Ground state of 3 logarithmic charges on the interval (−1, 3) beside 3 fixed charges

3 classical unit charges move on the interval (−1, 3), with the pair energy −ln|x − x′|. Each also has the energy U(x) = −ln|x + 1| − ln|x| − ln|x − 3|, from a charge 1 fixed at −1, a charge 1 fixed at 0 and a charge 1 fixed at 3. Find the lowest energy E₀, and how many charges lie on each side of 0.

Bounds, including the cost of any other n, are rounded outwards (lower ones down, upper ones up). Gaps come from the printed bounds.

With the order fixed, and the number n of charges left of 0, every term is convex, so the energy lies above its tangent plane and a stationary point is that sector's minimum. Following Stieltjes, let y = Π(x − x_i). The force on x_i from the other mobile charges is y″/(2y′), and must equal U′ = −1/(x + 1) − 1/x − 1/(x − 3). So (x³ − 2x² − 3x)y″ + (6x² − 8x − 6)y′ vanishes at all 3 zeros of y, and is a multiple of y. The leading power fixes the factor as 24x + λ, with λ still free.

Moving 24xy to the left leaves a tridiagonal eigenvalue problem for λ:
1 ↦ −24x
x ↦ −18x² − 8x − 6
x² ↦ −10x³ − 20x² − 18x
x³ ↦ −36x³ − 36x²
The leading minors of λ minus this matrix, by the three-term recursion, are
λ
λ² + 8λ − 144
λ³ + 28λ² − 308λ − 2880
λ⁴ + 64λ³ + 340λ² − 16848λ − 51840

The last has 4 real roots. Each gives a y with a different n, as isolating its zeros in interval arithmetic shows, so every sector is covered. Σx and E use the unrounded zeros.
λ | Σx | zeros | n | E, at least
−51.384 | −1.538 | −0.837, −0.518, −0.184 | 3 | 4.1803
−23.79 | 1.221 | −0.761, −0.324, 2.307 | 2 | −2.2288
−2.993 | 3.301 | −0.626, 1.437, 2.49 | 1 | −4.937355
14.168 | 5.017 | 0.718, 1.72, 2.578 | 0 | −4.6533
Each sector attains its E, so −4.937355 ≤ E₀ ≤ −4.937354, with n = 1. Any other n costs at least 0.28 more. For n = 1, y ≈ x³ − 3.301x² + 1.119x + 2.242.

Cluster bounds, for comparison. Averaging over all subsets of m charges, E is 6/(m(m − 1)) times the mean energy of a subset in the weaker field tU, with t = (m − 1)/2. The same equation gives a subset's minimum. The last column is the gap per pair, relative to the unit coupling.
m | t | best positions | minimum | factor | lower bound | gap
2 | 1/2 | 0.86, 2.48 | −1.84839 | 3 | −5.546 | 20%